Four spins coupled to two boson modes

X and Z are Pauli matrices, a string is a product of them, and a₁ and a₂ annihilate bosons. Enclose the lowest eigenvalue E₀ of
  (a) H = Z₁Z₄ + Z₃Z₄ − 2X₁ − X₂ − 2X₃ − X₄ + 4a₁†a₁ + (a₁ + a₁†)(Z₁ + Z₂ + 2Z₃ + Z₄) + 2a₂†a₂ + (a₂ + a₂†)(2Z₂ + Z₃ + Z₄)
  (b) H = Z₁Z₄ + Z₃Z₄ − 4X₁ − 2X₂ − 4X₃ − 4X₄ + a₁†a₁ + (a₁ + a₁†)(2Z₁ + 2Z₂ + 2Z₃ + Z₄) + a₂†a₂ + (a₂ + a₂†)(Z₂ + 2Z₃ + 2Z₄)
  (c) H = −Z₁Z₄ − Z₃Z₄ − 2X₁ − 2X₂ − 4X₃ − 4X₄ + 2a₁†a₁ + (a₁ + a₁†)(Z₁ + Z₂ + Z₃ + Z₄) + a₂†a₂ + (a₂ + a₂†)(Z₂ + 2Z₃ + Z₄)

Bounds are rounded outwards (lower ones down, upper ones up). Percentages come from the rounded numbers as printed.

(a) A mode of frequency ω that couples to a spin operator Q has ωa†a + (a + a†)Q = ω(a + Q/ω)†(a + Q/ω) − Q²/ω. The first term is nonnegative, and is dropped. Here Q²/ω is
  (Z₁ + Z₂ + 2Z₃ + Z₄)²/4 = 7/4 + (1/2)Z₁Z₂ + Z₁Z₃ + (1/2)Z₁Z₄ + Z₂Z₃ + (1/2)Z₂Z₄ + Z₃Z₄, for a₁
  (2Z₂ + Z₃ + Z₄)²/2 = 3 + 2Z₂Z₃ + 2Z₂Z₄ + Z₃Z₄, for a₂
so H ≥ −19/4 + K, with K = (1/2)Z₁Z₄ − Z₃Z₄ − 2X₁ − X₂ − 2X₃ − X₄ − (1/2)Z₁Z₂ − Z₁Z₃ − 3Z₂Z₃ − (5/2)Z₂Z₄. On any set of mutually anticommuting strings P, Σ⟨P⟩² ≤ 1, because the operator Σ⟨P⟩P has the mean Σ⟨P⟩² and squares to that same number. These inequalities can be added with weights. The weighted sets
  2 × {X₁, Z₁Z₂}
  4 × {X₁, Z₁Z₃}
  2 × {X₂, Z₂Z₃}
  7 × {X₃, Z₂Z₃}
  2 × {Z₁Z₄, X₁}
  3 × {X₂, Z₂Z₄}
  5 × {X₄, Z₂Z₄}
  3 × {Z₃Z₄, X₃}
add up to 2⟨Z₁Z₄⟩² + 3⟨Z₃Z₄⟩² + 8⟨X₁⟩² + 5⟨X₂⟩² + 10⟨X₃⟩² + 5⟨X₄⟩² + 2⟨Z₁Z₂⟩² + 4⟨Z₁Z₃⟩² + 9⟨Z₂Z₃⟩² + 8⟨Z₂Z₄⟩² ≤ 28. By Cauchy–Schwarz, with each squared coupling divided by its coefficient in that sum,
  ⟨K⟩² ≤ 28·((1/4)/2 + 1/3 + 4/8 + 1/5 + 4/10 + 1/5 + (1/4)/2 + 1/4 + 9/9 + (25/4)/8) = 13153/120,
so E₀ ≥ −15.2194.

For an upper bound, give the spins (⟨Z⟩, ⟨X⟩) = (−0.6, 0.8), (−1, 0), (−0.96, 0.28), (−0.96, 0.28), so that ⟨Q⟩ is −4.48 for a₁ and −3.92 for a₂. A coherent state with a = −⟨Q⟩/ω adds −⟨Q⟩²/ω, and ⟨H⟩ = (−0.6)·(−0.96) + (−0.96)·(−0.96) − 2·0.8 − 2·0.28 − 0.28 − 0.25·20.0704 − 0.5·15.3664 = −13.6432.

Hence −15.2194 ≤ E₀ ≤ −13.6432, a gap of 12% of the trial energy's depth below the mean over all spin states with no bosons (at 0).

(b) Here Q²/ω is
  (2Z₁ + 2Z₂ + 2Z₃ + Z₄)²/1 = 13 + 8Z₁Z₂ + 8Z₁Z₃ + 4Z₁Z₄ + 8Z₂Z₃ + 4Z₂Z₄ + 4Z₃Z₄, for a₁
  (Z₂ + 2Z₃ + 2Z₄)²/1 = 9 + 4Z₂Z₃ + 4Z₂Z₄ + 8Z₃Z₄, for a₂
so H ≥ −22 + K, with K = −3Z₁Z₄ − 11Z₃Z₄ − 4X₁ − 2X₂ − 4X₃ − 4X₄ − 8Z₁Z₂ − 8Z₁Z₃ − 12Z₂Z₃ − 8Z₂Z₄. The weighted sets
  5 × {X₁, Z₁Z₂}
  4 × {X₁, Z₁Z₃}
  1 × {X₃, Z₁Z₃}
  4 × {X₂, Z₂Z₃}
  3 × {X₃, Z₂Z₃}
  2 × {Z₁Z₄, X₄}
  5 × {X₄, Z₂Z₄}
  5 × {Z₃Z₄, X₃}
  2 × {Z₃Z₄, X₄}
add up to 2⟨Z₁Z₄⟩² + 7⟨Z₃Z₄⟩² + 9⟨X₁⟩² + 4⟨X₂⟩² + 9⟨X₃⟩² + 9⟨X₄⟩² + 5⟨Z₁Z₂⟩² + 5⟨Z₁Z₃⟩² + 7⟨Z₂Z₃⟩² + 5⟨Z₂Z₄⟩² ≤ 31. By Cauchy–Schwarz,
  ⟨K⟩² ≤ 31·(9/2 + 121/7 + 16/9 + 4/4 + 16/9 + 16/9 + 64/5 + 64/5 + 144/7 + 64/5) = 566959/210,
so E₀ ≥ −73.9597.

For an upper bound, give the spins (⟨Z⟩, ⟨X⟩) = (−0.96, 0.28), (−1, 0), (−1, 0), (−1, 0), so that ⟨Q⟩ is −6.92 for a₁ and −5 for a₂. Then ⟨H⟩ = (−0.96)·(−1) + (−1)·(−1) − 4·0.28 − 47.8864 − 25 = −72.0464.

Hence −73.9597 ≤ E₀ ≤ −72.0464, a gap of 2.7% of the trial energy's depth below the mean over all spin states with no bosons (at 0).

(c) Here Q²/ω is
  (Z₁ + Z₂ + Z₃ + Z₄)²/2 = 2 + Z₁Z₂ + Z₁Z₃ + Z₁Z₄ + Z₂Z₃ + Z₂Z₄ + Z₃Z₄, for a₁
  (Z₂ + 2Z₃ + Z₄)²/1 = 6 + 4Z₂Z₃ + 2Z₂Z₄ + 4Z₃Z₄, for a₂
so H ≥ −8 + K, with K = −2Z₁Z₄ − 6Z₃Z₄ − 2X₁ − 2X₂ − 4X₃ − 4X₄ − Z₁Z₂ − Z₁Z₃ − 5Z₂Z₃ − 3Z₂Z₄. The weighted sets
  1 × {X₁, Z₁Z₂}
  1 × {X₁, Z₁Z₃}
  3 × {X₂, Z₂Z₃}
  2 × {X₃, Z₂Z₃}
  1 × {Z₁Z₄, X₁}
  1 × {Z₁Z₄, X₄}
  3 × {X₄, Z₂Z₄}
  4 × {Z₃Z₄, X₃}
  2 × {Z₃Z₄, X₄}
add up to 2⟨Z₁Z₄⟩² + 6⟨Z₃Z₄⟩² + 3⟨X₁⟩² + 3⟨X₂⟩² + 6⟨X₃⟩² + 6⟨X₄⟩² + ⟨Z₁Z₂⟩² + ⟨Z₁Z₃⟩² + 5⟨Z₂Z₃⟩² + 3⟨Z₂Z₄⟩² ≤ 18. By Cauchy–Schwarz,
  ⟨K⟩² ≤ 18·(4/2 + 36/6 + 4/3 + 4/3 + 16/6 + 16/6 + 1 + 1 + 25/5 + 9/3) = 468,
so E₀ ≥ −8 − 6√13 ≥ −29.6334.

For an upper bound, give the spins (⟨Z⟩, ⟨X⟩) = (0.96, 0.28), (0.96, 0.28), (0.96, 0.28), (0.96, 0.28), so that ⟨Q⟩ is 3.84 for a₁ and 3.84 for a₂. Then ⟨H⟩ = −0.96·0.96 − 0.96·0.96 − 2·0.28 − 2·0.28 − 4·0.28 − 4·0.28 − 0.5·14.7456 − 14.7456 = −27.3216.

Hence −29.6334 ≤ E₀ ≤ −27.3216, a gap of 8.5% of the trial energy's depth below the mean over all spin states with no bosons (at 0).